Handy–Bessis bounds for the potential −4/r − 5r + r⁴ (three dimensions, ℓ = 0)

A particle in three dimensions has H = p² + V(r), with V = −4/r − 5r + r⁴ and ħ = 2m = 1. Its angular momentum is ℓ = 0. Bound the lowest level of this sector, E₀.

Bounds, including derived ones, are rounded outwards (lower ones down, upper ones up). Widths and widening factors come from the printed numbers.

The reduced radial function u obeys −u″ + Uu = Eu, with U = V, and vanishes at the origin like r. The lowest state has no node, so μₜ = ∫rᵗ Gu dr, with G = r, are the moments of a positive measure. For a test function Gh, (H − E)Gh = GR with
  R = −h″ − 2r⁻¹h′ + (r⁴ − 5r − 4r⁻¹ − E)h.
At E = E₀, ∫GRu dr = 0. Taking h = rᵗ gives
  μₜ₊₄ − 5μₜ₊₁ − Eμₜ − 4μₜ₋₁ − t(t + 1)μₜ₋₂ = 0
With μ₀ = 1, in terms of E, μ₁, μ₋₁, μ₂ and μ₃,
  μ₄ = E + 5μ₁ + 4μ₋₁
  μ₅ = 4 + Eμ₁ + 2μ₋₁ + 5μ₂
  μ₆ = 6 + 4μ₁ + Eμ₂ + 5μ₃
  μ₇ = 5E + 37μ₁ + 20μ₋₁ + 4μ₂ + Eμ₃

Their Hankel matrix must be positive, also when weighted by r⁻¹. For instance,
  μ₂μ₄ − μ₃² = Eμ₂ + 5μ₁μ₂ + 4μ₂μ₋₁ − μ₃² ≥ 0
  μ₃μ₅ − μ₄² = −E² − 10Eμ₁ + 4μ₃ − 8Eμ₋₁ − 25μ₁² + Eμ₁μ₃ − 40μ₁μ₋₁ + 5μ₂μ₃ + 2μ₃μ₋₁ − 16μ₋₁² ≥ 0
Where that fails, some h has R > 0, which the integral above forbids at E₀. At E = −9,
  h = r⁴ − 6r³ + 14r² − 15.6r + 7.7
  h′ = 4r³ − 18r² + 28r − 15.6
  h″ = 12r² − 36r + 28
  R = r⁸ − 6r⁷ + 14r⁶ − 20.6r⁵ + 46.7r⁴ − 128r³ + 208r² − 162.9r + 47.7 + 0.4r⁻¹
R is positive for r > 0, with minimum 0.18 at r ≈ 0.909. As h > 0 too, the local energy E + R/h exceeds E, and E₀ > −9 (Barta).
At E = −5.7,
  h = r⁴ + 20r³ − 200r² + 570r − 505
  h′ = 4r³ + 60r² − 400r + 570
  h″ = 12r² + 120r − 400
  R = r⁸ + 20r⁷ − 200r⁶ + 565r⁵ − 599.3r⁴ + 1110r³ − 4090r² + 6334r − 3958.5 + 880r⁻¹
R is positive for r > 0, with minimum 19 at r ≈ 1.51. Here h changes sign at r ≈ 1.80. Kept only where h < 0, so that hR < 0, the test function is a trial state of energy below E, so E₀ < −5.7.
The table has the best bounds found as more moments are used, each with an exactly checked h. Diagonalization guides the search for E. The interval's width is relative to the first excitation energy in this sector, E₁ − E₀ ≈ 6.74.

moments up to | matrix size | E₀ | width | seconds
r⁴ | 3 | none | — | 0.02
r⁶ | 4 | ≥ −19.5 | — | 0.04
r⁸ | 5 | [−8.4, −6.0] | 0.36 | 0.04
r¹⁰ | 6 | [−6.81, −6.45] | 0.053 | 0.06
r¹² | 7 | [−6.753, −6.706] | 0.0070 | 0.06
r¹⁴ | 8 | [−6.7283, −6.720] | 0.0012 | 0.07
r¹⁶ | 9 | [−6.7276, −6.72640] | 1.8×10⁻⁴ | 0.1
r²⁰ | 11 | [−6.726914, −6.726863] | 7.6×10⁻⁶ | 0.1
r²⁴ | 13 | [−6.7268789, −6.72687688] | 3.0×10⁻⁷ | 0.2

With moments up to r¹⁰: leaving out the matrix weighted by r⁻¹ widens the interval to [−6.81, 0.1], by a factor of 19. Any positive factor may multiply both the measure and the test function, which changes the recursion. With moments up to r¹⁰, and factors scaled to the diagonalized state's size:

factor | E₀ | width
exp(−r) | [−6.82, −6.697] | 0.018
exp(−2r) | [−6.770, −6.61] | 0.024
exp(−5r) | [−6.87, −6.53] | 0.050
exp(−0.4r²) | [−6.85, −6.62] | 0.034
exp(−r²) | [−6.79, −6.63] | 0.024
exp(−3r²) | [−174.2, −5.8] | 25

With the factor exp(−r),
  R = −h″ + (2 − 2r⁻¹)h′ + (r⁴ − 5r − 1 − 2r⁻¹ − E)h
  μₜ₊₄ − 5μₜ₊₁ − [1 + E]μₜ + 2(t − 1)μₜ₋₁ − t(t + 1)μₜ₋₂ = 0
At E = −6.85,
  h = r⁴ − 4.4r³ + 6.9r² − 7.4r + 7.35
  h′ = 4r³ − 13.2r² + 13.8r − 7.4
  h″ = 12r² − 26.4r + 13.8
  R = r⁸ − 4.4r⁷ + 6.9r⁶ − 12.4r⁵ + 35.2r⁴ − 54.24r³ + 39.765r² − 13.44r + 1.5975 + 0.1r⁻¹
R is positive for r > 0, with minimum 0.046 at r ≈ 0.882. Also h > 0, so E₀ > −6.85.
At E = −6.68,
  h = r⁶ − 5r⁵ + 2r⁴ + 23.7r³ − 45r² + 53r − 54.46
  h′ = 6r⁵ − 25r⁴ + 8r³ + 71.1r² − 90r + 53
  h″ = 30r⁴ − 100r³ + 24r² + 142.2r − 90
  R = r¹⁰ − 5r⁹ + 2r⁸ + 18.7r⁷ − 14.32r⁶ + 24.6r⁵ − 243.6r⁴ + 521.616r³ − 465.8r² + 198.94r − 39.3328 + 2.92r⁻¹
R is positive for r > 0, with minimum 0.066 at r ≈ 0.603. Here h changes sign at r ≈ 2.31, so E₀ < −6.68.

moments up to | E₀ with this factor | width | seconds
r⁴ | none | — | 0.01
r⁶ | [−9.1, −5.9] | 0.47 | 0.02
r⁸ | [−6.82, −5.9] | 0.14 | 0.03
r¹⁰ | [−6.82, −6.697] | 0.018 | 0.03
r¹² | [−6.733, −6.699] | 0.0050 | 0.04
r¹⁴ | [−6.733, −6.7256] | 0.0011 | 0.05
r¹⁶ | [−6.72714, −6.7257] | 2.1×10⁻⁴ | 0.06
r²⁰ | [−6.726888, −6.726833] | 8.2×10⁻⁶ | 0.1
r²⁴ | [−6.72687764, −6.7268757] | 2.9×10⁻⁷ | 0.2

Together, these bounds put E₀ in [−6.72687764, −6.72687688]. E₀ is concave in the coefficient of r⁴ in V, with slope ⟨r⁴⟩. The same method gives E₀ ≥ −6.81893 at 0.9 and E₀ ≥ −6.6422389 at 1.1. The chords to E₀ ≤ −6.72687688 at 1 put ⟨r⁴⟩ in [0.846, 0.921], and diagonalization gives 0.881.

Perturbation theory about the Coulomb potential −4/r, whose lowest state is r exp(−2r), multiplies that state by 1 + h₁ + h₂ + …, with
  h₁ = (125r² − 50r³ − 30r⁴ − 16r⁵)/320
  h₂ = (11827125r² + 7884750r³ + 5405850r⁴ + 1743120r⁵ + 1027200r⁶ + 532800r⁷ + 338400r⁸ + 94720r⁹ + 18432r¹⁰)/14745600
Its partial sums, of the terms as rounded, compare with the best bounds on E₀ as follows.

order | energy term | sum | (sum − nearer bound)/(E₁ − E₀)
0 and 1 | −203/32 ≈ −6.344 | −6.344 | 0.057
2 | ≈ −4.812 | −11.156 | −0.66
3 | ≈ 207.166 | 196.010 | 30

Let E* be the lowest level for ℓ = 1. With test functions r² exp(−r) h,
  R = −h″ + (2 − 4r⁻¹)h′ + (r⁴ − 5r − 1 − E)h
  μₜ₊₄ − 5μₜ₊₁ − [1 + E]μₜ + 2tμₜ₋₁ − t(t + 3)μₜ₋₂ = 0
  μ₄ = 1 + E + 5μ₁
  μ₅ = −2 + μ₁ + Eμ₁ + 4μ₋₁ + 5μ₂
  μ₆ = 10 − 4μ₁ + μ₂ + Eμ₂ + 5μ₃
At E = −2.8,
  h = r⁶ − 15r⁵ + 84r⁴ − 200r³ + 197r² − 96r + 90.3
  h′ = 6r⁵ − 75r⁴ + 336r³ − 600r² + 394r − 96
  h″ = 30r⁴ − 300r³ + 1008r² − 1200r + 394
  R = r¹⁰ − 15r⁹ + 84r⁸ − 205r⁷ + 273.8r⁶ − 531r⁵ + 1037.5r⁴ − 73r³ − 2717.4r² + 3763.7r − 1999.46 + 384r⁻¹
R is positive for r > 0, with minimum 0.70 at r ≈ 1.17. Also h > 0, so E* > −2.8.
At E = −2.3,
  h = r⁶ − 5r⁵ + 4r⁴ + 10r³ − 6.8r² − 2r − 19.1
  h′ = 6r⁵ − 25r⁴ + 16r³ + 30r² − 13.6r − 2
  h″ = 30r⁴ − 100r³ + 48r² + 60r − 13.6
  R = r¹⁰ − 5r⁹ + 4r⁸ + 5r⁷ + 19.5r⁶ − 16.5r⁵ − 167.9r⁴ + 279r³ − 50.84r² − 114.3r + 39.17 + 8r⁻¹
R is positive for r > 0, with minimum 0.070 at r ≈ 1.62. Here h changes sign at r ≈ 2.28, so E* < −2.3.
Moments up to r²⁴ put E* in [−2.4931671, −2.4931614], and E* − E₀ in [4.23370978, 4.23371624].